The octupole polarizability of a sextic sombrero well, in two dimensions

One particle moves in the 2D continuum with H = −½∇² + V and V = −4r² + 2r⁶. The positive function ψ = exp(−r⁴/2) solves Hψ = Eψ with E = 0, and so is the ground state. For W = r³ cos 3φ, bound α = 2⟨Wψ|(H − E)⁻¹|Wψ⟩/⟨ψ|ψ⟩ from both sides, using only averages in ψ. Bounds are rounded outwards. Widths are taken from the printed bounds; other table entries, intermediate steps and diagnostics use unrounded values.

As an exception, percentages come from the printed numbers.

The density ψ² has ⟨r⁴⟩ ≈ 0.500000, ⟨r⁶⟩ ≈ 0.564190 and ⟨r⁸⟩ ≈ 0.750000. With u = rψ′/ψ, ⟨u²r⁴⟩ ≈ 7.50000, ⟨u²r⁶⟩ ≈ 13.5406 and ⟨u²r⁸⟩ ≈ 26.2500, and by parts ⟨2urᵏ⟩ = −(k + 2)⟨rᵏ⟩. The angular factor Y = cos 3φ has mean square 1/2, and −r²∇²Y = 9Y.

For a trial response Fψ, the energy above E is ½⟨|∇F|²⟩, so Hylleraas's principle reads α ≥ ⟨4FW − |∇F|²⟩. With F = f(r)Y this is (1/2)⟨4fr³ − f′² − 9f²/r²⟩. The best multiple of r³ gives Kirkwood's α ≥ (1/2)×1.1284²/9.0000 ≈ 0.07073. Adding r⁵ gives the matrix [9.00000, 13.5406; 13.5406, 25.5000] and source v = (1.12838, 1.50000), so f = 0.1834 r³ − 0.03854 r⁵ and α ≥ (1/2)×0.149089 ≈ 0.074544.

From above, take any flow J that carries the induced charge, −∇·(ψ²J) = 2ψ²W. Then ⟨4FW − |∇F|²⟩ = ⟨|J|² − |J − ∇F|²⟩, so α ≤ ⟨|J|²⟩ (Thomson's principle), with no need for a gap. For J = aY r̂ + br∇Y, any a(r) fixes 9b = 2r⁴ + ra′ + (1 + 2u)a, and α ≤ (1/2)⟨a² + 9b²⟩. A purely angular flow gives α ≤ (2/9)⟨r⁸⟩ ≈ 0.1667. For a = cr², the bound is (1/18)[3.00000 − 2×5.64190c + Bc²], with B = 4×7.50000 − 18×0.500000 ≈ 21.0000. At c ≈ 0.2687 it is α ≤ 0.08246. Two terms have B = [21.0000, 31.5946; 31.5946, 55.5000] and the source 5v, so a = 0.4553 r² − 0.1241 r⁴ and α ≤ 0.075647.

With n terms on each side (powers 3, 5, 7, 9, … in f, and one lower in a):
n | ms | α ≥ | α ≤ | width/α
1 | 0.6 | 0.0707 | 0.0825 | 16%
2 | 1 | 0.0745 | 0.0757 | 1.6%
3 | 2 | 0.07480 | 0.07493 | 0.17%
4 | 4 | 0.074824 | 0.074839 | 0.020%
6 | 9 | 0.07482680 | 0.07482699 | 0.00025%
8 | 14 | 0.0748268241 | 0.0748268266 | 3.3×10⁻⁶%

Before rounding, the width is exactly ⟨|J − ∇F|²⟩. The flow accounts for 65% of it at n = 1 and 73% at n = 2. Kirkwood's value, 0.0707355, is 5.5% too low. Read backwards with the last row, Unsöld's α ≤ 2⟨W²⟩/Δ limits the gap Δ from E to this channel's spectrum to at most 7.540.